Error bounds on the spin population of Mg in MgSi⁺

MgSi⁺ has a bond of 2.72 Å, with z pointing from Mg to Si. Ĥ is the Coulomb Hamiltonian of 5 electrons (20 more are frozen) in 8 orbitals: 7σ² 8σ² 3π¹ of Hartree–Fock (ROHF) in cc-pVTZ, and the 5 virtual combinations closest to the ANO-RCC-MB space. Its rounded integrals define a finite-basis problem, not the continuum one. Energies are in mEh, with totals counted from E(ROHF) = −488.247 Eh. The spin-averaged Fock levels are 7σ −752 (84% on Si), 8σ −475 (51% on Si), 3π −297/−176, 9σ −195 (71% on Mg), 4π −97/−86 and 10σ 22 (64% on Mg). Percentages are uncertified weights of orbitals on atoms and, below, of vectors in excitations i → a of the ROHF determinant (only the largest are listed).

ψ is the lowest of 252 ²B₁ states (in C₂v), and A is the spin population of Mg, n↑ − n↓ on that atom for the largest S_z. Operators are projected on these states. Atomic orbitals are the valence ANO-RCC-MB functions, projected on the active orbitals and Löwdin-orthogonalized. Enclose ⟨A⟩ in ψ from the means E, a and standard deviations σ, Δ of Ĥ, A in trial states φ: Ritz vectors in the Hartree–Fock determinant's Krylov spaces. A sharp floor under the second level may be used. Bounds are rounded outwards. Widths are taken from the printed bounds; other table entries, intermediate steps and diagnostics use unrounded values.

As an exception, ratios quoted in the text come from the printed numbers. Bounds on sin θ are rounded up, and the worst-case cos θ down.

The one-electron matrix of n↑ has the rounded eigenvalues 0 (×4), 1 (×4). Filling the unrounded ones from either end with 3 up spins and 2 down spins gives A₋ = −2 ≤ A ≤ A₊ = 3. The determinant's Δ² = 0.495² is 36% 8σ → 9σ, 24% 7σ → 10σ and 21% 3π → 4π, and its σ² = 150² is 17% 8σ² → 9σ², 13% 7σ² → 3π² and 10% 7σ² → 3π 4π. The second ²B₁ level (89% 8σ → 9σ), rounded down, is β = 39. A verified Cholesky factorization of Ĥ − β plus a rank-one term proves that only ψ lies below it (this step needs the whole matrix, and is not timed below).

Write ψ = φ cos θ + χ sin θ, with χ ⊥ φ. Any admixture of levels above β adds to the spread of φ's energy, so (Temple, Eckart) tan θ ≤ σ/(β − E), which for Krylov 2 is 63.62/(39 + 34.0): at worst, sin θ = 0.657 and cos θ = 0.7538. If B ⪰ 0 has mean b in φ, Cauchy–Schwarz gives ⟨B⟩ ≥ ⟨ψ|B|φ⟩²/b ≥ (b cos θ − Δ sin θ)²/b for a positive bracket (Weinhold). Here a = 0.040 and Δ = 0.5137. For B = A + 2 the bracket is 2.040×0.7538 − 0.5137×0.657 = 1.200, so ⟨A⟩ ≥ −2 + 1.200²/2.040 ≈ −1.30. For B = 3 − A the bracket is 2.960×0.7538 − 0.5137×0.657 = 1.894, so ⟨A⟩ ≤ 3 − 1.894²/2.960 ≈ 1.79.

The same steps for each trial state, with the milliseconds taken to find it, give:
φ | dimension | ms | E | σ | a | Δ | sin θ ≤ | lower | upper
ROHF | 1 | <0.1 | 0.0 | 150 | 0.055 | 0.495 | 0.968 | A₋ | 2.98
Krylov 2 | 2 | 0.4 | −34.0 | 63.6 | 0.040 | 0.514 | 0.657 | −1.30 | 1.79
Krylov 4 | 4 | 0.7 | −41.3 | 35.3 | 0.031 | 0.531 | 0.402 | −0.67 | 0.89
Krylov 6 | 6 | 1 | −43.0 | 16.7 | 0.022 | 0.542 | 0.200 | −0.27 | 0.35
Krylov 8 | 8 | 1 | −43.4 | 8.65 | 0.013 | 0.542 | 0.105 | −0.12 | 0.16
Krylov 12 | 12 | 2 | −43.6 | 3.52 | −0.009 | 0.526 | 0.0426 | −0.058 | 0.041
Krylov 16 | 16 | 2 | −43.7 | 0.627 | −0.016 | 0.521 | 0.00759 | −0.024 | −0.007
Krylov 24 | 24 | 4 | −43.7 | 0.00683 | −0.01662 | 0.521 | 8.27×10⁻⁵ | −0.01671 | −0.01653

The ROHF value, 0.054752, is first excluded by Krylov 12, and Krylov 24 proves that correlation in this space lowers ⟨A⟩ by 0.07128 to 0.07147. ⟨A⟩ is negative, as Krylov 16 is the first to prove, which no single ROHF determinant can reproduce. The width at Krylov 24 is 0.25% of 0.0714, the distance from ROHF's 0.0548 to the uncertified true −0.0166.

Diagonalization (uncertified) gives E₀ = −43.65 and ⟨A⟩ = −0.016615, and locates the slack. For some of the trial states, the table compares the bound on sin θ that an exact E₀ would allow with the true value, and then shows what the error χ is made of and how much it changes ⟨A⟩:
φ | E − E₀ | Eckart's √((E − E₀)/(β − E₀)) | true sin θ | χ | unsigned cosine of χ and (A − a)φ | linear term, sin 2θ ⟨χ, Aφ⟩ | ⟨A⟩ − a
Krylov 2 | 9.6 | 0.35 | 0.21 | 48% doubles | 0.25 | −0.054 | −0.057
Krylov 4 | 2.3 | 0.17 | 0.12 | 74% singles | 0.39 | −0.049 | −0.047
Krylov 6 | 0.61 | 0.086 | 0.068 | 88% singles | 0.56 | −0.041 | −0.038
Krylov 8 | 0.22 | 0.052 | 0.044 | 90% singles | 0.66 | −0.031 | −0.030
Krylov 12 | 0.019 | 0.016 | 0.010 | 79% singles | 0.69 | −0.0072 | −0.0072

At Krylov 4, the bound on sin θ is 3.4 times the truth: it allows for an error only 82.7 above E₀, while the root-mean-square excitation is 296.

With Krylov 24's sin θ ≤ 8.27×10⁻⁵, other observables are bounded too:
observable | range | ROHF | a | Δ | lower | upper
dipole moment μ_z, Σqz over all charges q, about the centre of nuclear charge (in D) | [−27.2, 57.1] | −4.8413 | −3.1358 | 8.32 | −3.1372 | −3.1343
quadrupole moment Θ_zz, ½Σq(3z² − r²) over all charges q, about the centre of nuclear charge (in ea₀²) | [−45.8, 31.4] | 11.6404 | 9.9259 | 12.9 | 9.9237 | 9.9281

Varying Mg–Si, with new orbitals, Krylov 24 gives:
Mg–Si | β − E | σ | sin θ ≤ | range | a | Δ | lower | upper
2.40 Å | 91 | 0.0120 | 0.000132 | [−2, 3] | 0.05306 | 0.591 | 0.05290 | 0.05322
2.72 Å | 83 | 0.00683 | 8.27×10⁻⁵ | [−2, 3] | −0.01662 | 0.521 | −0.01671 | −0.01653
3.20 Å | 70 | 0.0250 | 0.000358 | [−2, 3] | −0.08025 | 0.413 | −0.08055 | −0.07995
3.70 Å | 59 | 0.0390 | 0.000659 | [−2, 3] | −0.09927 | 0.329 | −0.09971 | −0.09883
4.40 Å | 45 | 0.0641 | 0.00142 | [−2, 3] | −0.0872 | 0.250 | −0.0880 | −0.0865

So ⟨A⟩ is lower at 3.70 Å than at any other value shown, and it has opposite signs at 2.40 Å and 2.72 Å.